A lower bound from overlapping impurity models for a 12-site piece of the triangular lattice in the Hubbard model

The sites, with one orbital each, lie on a triangular grid:

 1   2   3
   4   5   6   7   8
             9      10
              11  12

The 17 nearest-neighbour bonds are 1–2–3, 4–5–6–7–8, 11–12, 1–4, 2–4, 2–5, 3–5, 3–6, 6–9, 7–9, 8–10, 9–11 and 10–12. The Hamiltonian is H = −t Σ hᵢⱼ + U Σ nᵢ↑nᵢ↓, where hᵢⱼ = Σσ (c†ᵢσ cⱼσ + h.c.) hops along a bond. Here t = −1 and U = 4, so energies are in units of |t|.

We bound E₀, the lowest energy of this finite lattice model with 12 electrons, by writing H as small impurity models plus free electrons.

Bounds are rounded outwards (lower ones down, upper ones up). Gaps and their percentages come from the printed numbers.

The one-electron levels are −2.027, −2, −1.598, −1.237, −1, −0.606, −0.454, 0.780, 1, 1.504, 2.339 and 3.301, so 12 free electrons close a shell below a gap of 0.152. The best determinant found, which breaks spin symmetry with |n↑ − n↓| up to 0.78, gives −6.509 and a Lanczos vector of spin 0 over 853,776 determinants gives E₀ ≤ −7.988. The difference, 1.479, serves as the correlation energy.

Let P be the spin-summed density matrix of free electrons at a temperature τ. For τ = 1, the best of seven tried for single sites, the chemical potential is −0.13 and the occupations, each rounded from its full value, are 1.74, 1.73, 1.62, 1.50, 1.41, 1.23, 1.16, 0.57, 0.49, 0.33, 0.16 and 0.06. In P, site i is tied to just one other orbital, its bath fᵢ ∝ Σ Pᵢⱼcⱼ over j ≠ i. Since 4n↑n↓ = 2(n − 1)² + 2(n − 1), we take from H, for each site, the two-orbital piece 2(nᵢ − 1)² − vΣσ(c†ᵢσfᵢσ + h.c.) + a(nᵢ − 1) + b(Σσ f†ᵢσfᵢσ − 1), with fᵢ normalized. What remains has no interaction, and the lowest energies of all the parts add up to a lower bound, although the fᵢ overlap. A piece's lowest energy is taken over all electron numbers. Below, fᵢ is row i of 100P, rounded and without its smallest entries, for the first of the equivalent sites; v, a and b are tuned; and the slack is the piece's mean in the symmetry-averaged trial state less its bound.

sites | fᵢ ∝ | v | a | b | energy ≥ | slack
1 | −37c₄ − 35c₂ + 6c₃ + 6c₅ + 5c₆ | 0.48 | 0.29 | 0.24 | −0.3864 | 0.160
2 | −35c₁ − 33c₄ − 32c₃ − 30c₅ + 4c₆ + 3c₇ + 3c₉ | 0.75 | 0.23 | 0.59 | −0.8132 | 0.133
3 | −34c₅ − 34c₆ − 32c₂ + 8c₄ + 6c₁ + 4c₇ + 4c₉ + 2c₈ + 2c₁₁ | 0.54 | 0.29 | 0.33 | −0.4720 | 0.137
4 | −37c₁ − 33c₂ − 32c₅ + 8c₃ + 5c₆ | 0.57 | 0.29 | 0.37 | −0.5169 | 0.121
5 | −34c₃ − 32c₄ − 32c₆ − 30c₂ + 6c₁ + 3c₇ + 3c₉ + 2c₈ + 2c₁₁ | 0.72 | 0.28 | 0.54 | −0.7585 | 0.164
6 | −35c₇ − 35c₉ − 34c₃ − 32c₅ + 5c₁ + 5c₄ + 4c₂ + 2c₈ + 2c₁₀ + 2c₁₁ + 2c₁₂ | 0.64 | 0.27 | 0.46 | −0.6334 | 0.207
7, 9 | −39c₈ − 36c₉ − 35c₆ + 5c₁₂ + 4c₃ + 3c₂ + 3c₅ + 3c₁₁ | 0.69 | 0.25 | 0.33 | −0.7048 | 0.151
8, 11 | −41c₁₀ − 39c₇ + 5c₁₁ + 3c₉ + 2c₃ + 2c₅ + 2c₆ | 0.55 | 0.44 | 0.26 | −0.4888 | 0.118
10, 12 | −41c₈ − 41c₁₂ + 5c₉ + 2c₆ | 0.6 | 0.37 | 0.22 | −0.5637 | 0.103

The 12 pieces add up to at least −7.095. H's one-body matrix less theirs has eigenvalues e = −1.390, −1.235, −1.089, −0.776, −0.530 (twice), −0.526, −0.522, −0.517, −0.490, −0.379 and 0.064, and the remainder is Σ e(n − 1) over those orbitals. With 12 electrons Σ e(n − 1) is at least −3.181, so E₀ ≥ −3.181 − 7.095 = −10.276. The 12 pieces' slacks add up to 1.666, which is 73% of the 2.288 between this and the upper bound. The pieces take so much hopping that the gap at the Fermi level shrinks from 0.152 to almost nothing in the remainder.

With P unrounded, τ sets how far the baths reach. A piece can also be a bond with its baths (orthogonalized to it and each other), any one-body terms and tuned shares of U. Each bound is found and verified in about 0.1 s for sites and 1.3 s for bonds, and gaps are shares of the correlation energy.

τ | neighbours' share of Σ Pᵢⱼ², i ≠ j | E₀ ≥ from 12 sites | gap | E₀ ≥ from 17 bonds | gap
0.1 | 87% | −11.106 | 211% | −9.597 | 109%
0.2 | 89% | −10.818 | 191% | −9.559 | 106%
0.3 | 90% | −10.691 | 183% | −9.478 | 101%
0.5 | 94% | −10.564 | 174% | −9.316 | 90%
0.7 | 96% | −10.409 | 164% | −9.178 | 80%
1 | 98% | −10.268 | 154% | −9.042 | 71%
2 | 99.8% | −10.310 | 157% | −9.076 | 74%

Without baths, the bounds and gaps are −16.741 (592%) for sites, −14.639 (450%) for bonds, −11.072 (209%) for triples and −9.595 (109%) for connected sets of four. At best, −9.042 ≤ E₀ ≤ −7.988. At other U, the best of those temperatures give:

U | best determinant | E₀ ≤ | τ | E₀ ≥ from sites | gap | τ | E₀ ≥ from bonds | gap
0.5 | −15.412 | −15.462 | 0.3 | −15.805 | 686% | 0.1 | −15.580 | 236%
1 | −13.894 | −14.090 | 0.5 | −14.756 | 340% | 0.1 | −14.376 | 146%
2 | −10.981 | −11.645 | 0.7 | −12.937 | 195% | 0.7 | −12.267 | 94%
8 | −3.434 | −4.555 | 2 | −7.089 | 226% | 2 | −5.473 | 82%